An off-centre donor in a flat parabolic dot and a perpendicular magnetic field

The confinement has ω_x = 1 and ω_y = 1, and B = 1 lies along z. In effective atomic units and without spin, H = ½(p + A)² + ½(x − 0.5)² + ½y² − 1/r, with A = (−½y, ½x). Enclose E, the lowest level, in the 2D continuum.

Bounds, including intermediate ones, are rounded outwards (lower ones down, upper ones up). Gaps and percentages come from the printed numbers.

Expanded, H = H₀ − 1/r with H₀ = ½p² + 0.625r² − ½x + ½L_z + 0.125. Its normal modes have Ω⁴ − 3Ω² + 1 = 0, or Ω = 0.6180 and 1.618. So its spectrum starts at E₀ ≈ 1.118.

By the diamagnetic inequality, 0.47(p + A)² − 1/r ≥ −2/0.94. The rest of H is at least 0.246, so E ≥ −1.882. Giving 0.355p² to the attraction puts its level n = 1/2 at −2/0.71. Then H₀ − 0.355p² has Ω⁴ − 1.225Ω² + 0.01266 = 0, or Ω = 0.1021 and 1.102; and a classical minimum of −71/360, so it's at least 0.404. Together, E ≥ −2.413. From above, the trial function e^(−λr) with n, m = 1/2, 0 has ⟨H⟩ = 0.5λ² − 2λ + 0.125 + 0.9375/λ², and λ = 2.2 gives E ≤ −1.661.

To prove E ≥ ε, show that H − ε has no negative eigenvalue. For a share t of the kinetic energy, write H − ε = [t(p² + λ²)/2 − 1/r] + W. The bracket is diagonal in the Sturmians, which are Coulomb functions with the common exponent λ and ⟨1/r⟩ = 1. Its entries are tλn − 1, with n = radial nodes + |m| + ½, so only the first few are negative. If W ≥ 0, then W ≥ WP(PWP)⁻¹PW for any projector P (Aronszajn), and with P on a few Sturmians that leaves a finite matrix. For one function φ, with w = ⟨s, Wφ⟩ on each Sturmian s, the determinant changes sign, so that one negative eigenvalue is lifted, if ⟨φ, Wφ⟩ + Σw²/(tλn − 1) < 0. Sturmians left out of a table have w = 0.

Take t = 0.69, λ = 2.5 and ε = −1.703. Then H₀ − 0.345p² has Ω⁴ − 1.275Ω² + 0.018906 = 0, or Ω = 0.12249 and 1.1225; and a classical minimum of −69/440, so it's at least 0.46567. That is at least ε + tλ²/2 = 0.45325, so W ≥ 0. For the single Sturmian φ with n, m = 1/2, 0, which L_z annihilates,
  Wφ = [0.3875/r − 1.297 + 0.625r² − ½x]φ.
The table has each operator's element between s and φ at λ = 1. By scaling, w is their sum with the weights −1.297/2.5 = −0.5188, 0.625/2.5³ = 0.04 and −0.5/2.5² = −0.08, plus 0.3875 for s = φ.
s (n, m) | overlap | r² | x | w | tλn − 1 | w²/(tλn − 1)
1/2, 0 | 1/2 | 3/4 | 0 | 0.15810 | −0.1375 | −0.18179
3/2, 0 | −1/2 | −9/4 | 0 | 0.16940 | 1.5875 | 0.018076
3/2, 1 | 0 | 0 | 3√2/8 | −0.042426 | 1.5875 | 0.00113
3/2, −1 | 0 | 0 | 3√2/8 | −0.042426 | 1.5875 | 0.00113
5/2, 0 | 0 | 9/4 | 0 | 0.090000 | 3.3125 | 0.0024453
5/2, 1 | 0 | 0 | −√6/8 | 0.024495 | 3.3125 | 1.81e-4
5/2, −1 | 0 | 0 | −√6/8 | 0.024495 | 3.3125 | 1.81e-4
7/2, 0 | 0 | −3/4 | 0 | −0.030000 | 5.0375 | 1.79e-4
The last column and ⟨φ, Wφ⟩ = 0.15810 add up to −3.7e-4 < 0. That lifts the bracket's only negative entry, so E ≥ −1.703.

Now P takes all Sturmians with n ≤ N. The upper bound is Rayleigh–Ritz's in the same shells, with its own λ, and both are checked in interval arithmetic.
N | functions | λ | t | lower | upper | gap/binding | seconds, given λ
1/2 | 1 | 2.4 | 0.71 | −1.701 | −1.661 | 0.014 | 0.01
3/2 | 4 | 1.8 | 0.77 | −1.6922 | −1.6824 | 0.0035 | 0.02
5/2 | 9 | 2.5 | 0.689 | −1.68696 | −1.6852 | 6.3e-4 | 0.02
9/2 | 25 | 2.5 | 0.68 | −1.686434 | −1.686382 | 1.9e-5 | 0.02
13/2 | 49 | 4 | 0.32 | −1.6864089 | −1.6864072 | 6.1e-7 | 0.02
With E₀ ≈ 1.11803399, the binding energy obeys 2.8044411 ≤ E₀ − E ≤ 2.8044429, and relative gaps use its lower end. The earlier lower bounds fall short of the best upper one by 7.0% (diamagnetic inequality), 26% (shared kinetic energy) and 0.59% (one-function projection).

Perturbation theory from −2 adds 23/64 at first order, and −0.06065 (|m| = 0) and −21/1024 (|m| = 1) at second order. Its total, −1.7218, is below the best lower bound by 1.3% of the binding energy.

Keeping only the lowest angular momenta, at N = 9/2 and the same λ, with t searched afresh:
max abs(m) | its weight in ψ at N = 13/2 (uncertified) | lower | upper
0 | 0.99607 | −1.6892 | −1.674
1 | 0.00391 | −1.686454 | −1.686316
2 | 1.8e-5 | −1.686435 | −1.686381
3 | 1.2e-7 | −1.686435 | −1.686382

The best Ritz function's moments (uncertified), with the first trial's in brackets, are ⟨1/r⟩ ≈ 4.28 (4.40), ⟨x²⟩ ≈ 0.148 (0.155), ⟨y²⟩ ≈ 0.144 (0.155), ⟨x⟩ ≈ 0.0463 (0) and ⟨L_z⟩ ≈ −0.00128 (0).

Varying a factor on the confining frequencies:
factor | E₀ | binding at least | at most
0.3 | 0.5831 | 2.5118 | 2.5119
0.7 | 0.8602 | 2.6777 | 2.6778
1 | 1.118 | 2.8044 | 2.8045
1.4 | 1.487 | 2.9474 | 2.9476

The lowest level of H + gx is concave in g, and its slope is the mean ⟨x⟩. So the chords between lower bounds at ±g and E ≤ −1.6864072 enclose that mean.
g | lower at g | lower at −g | mean ≥ | ≤
0.1 | −1.6822584 | −1.6915283 | 0.0414 | 0.0513
0.01 | −1.6859507 | −1.6868768 | 0.0456 | 0.0470
0.002 | −1.6863165 | −1.6865017 | 0.0453 | 0.0473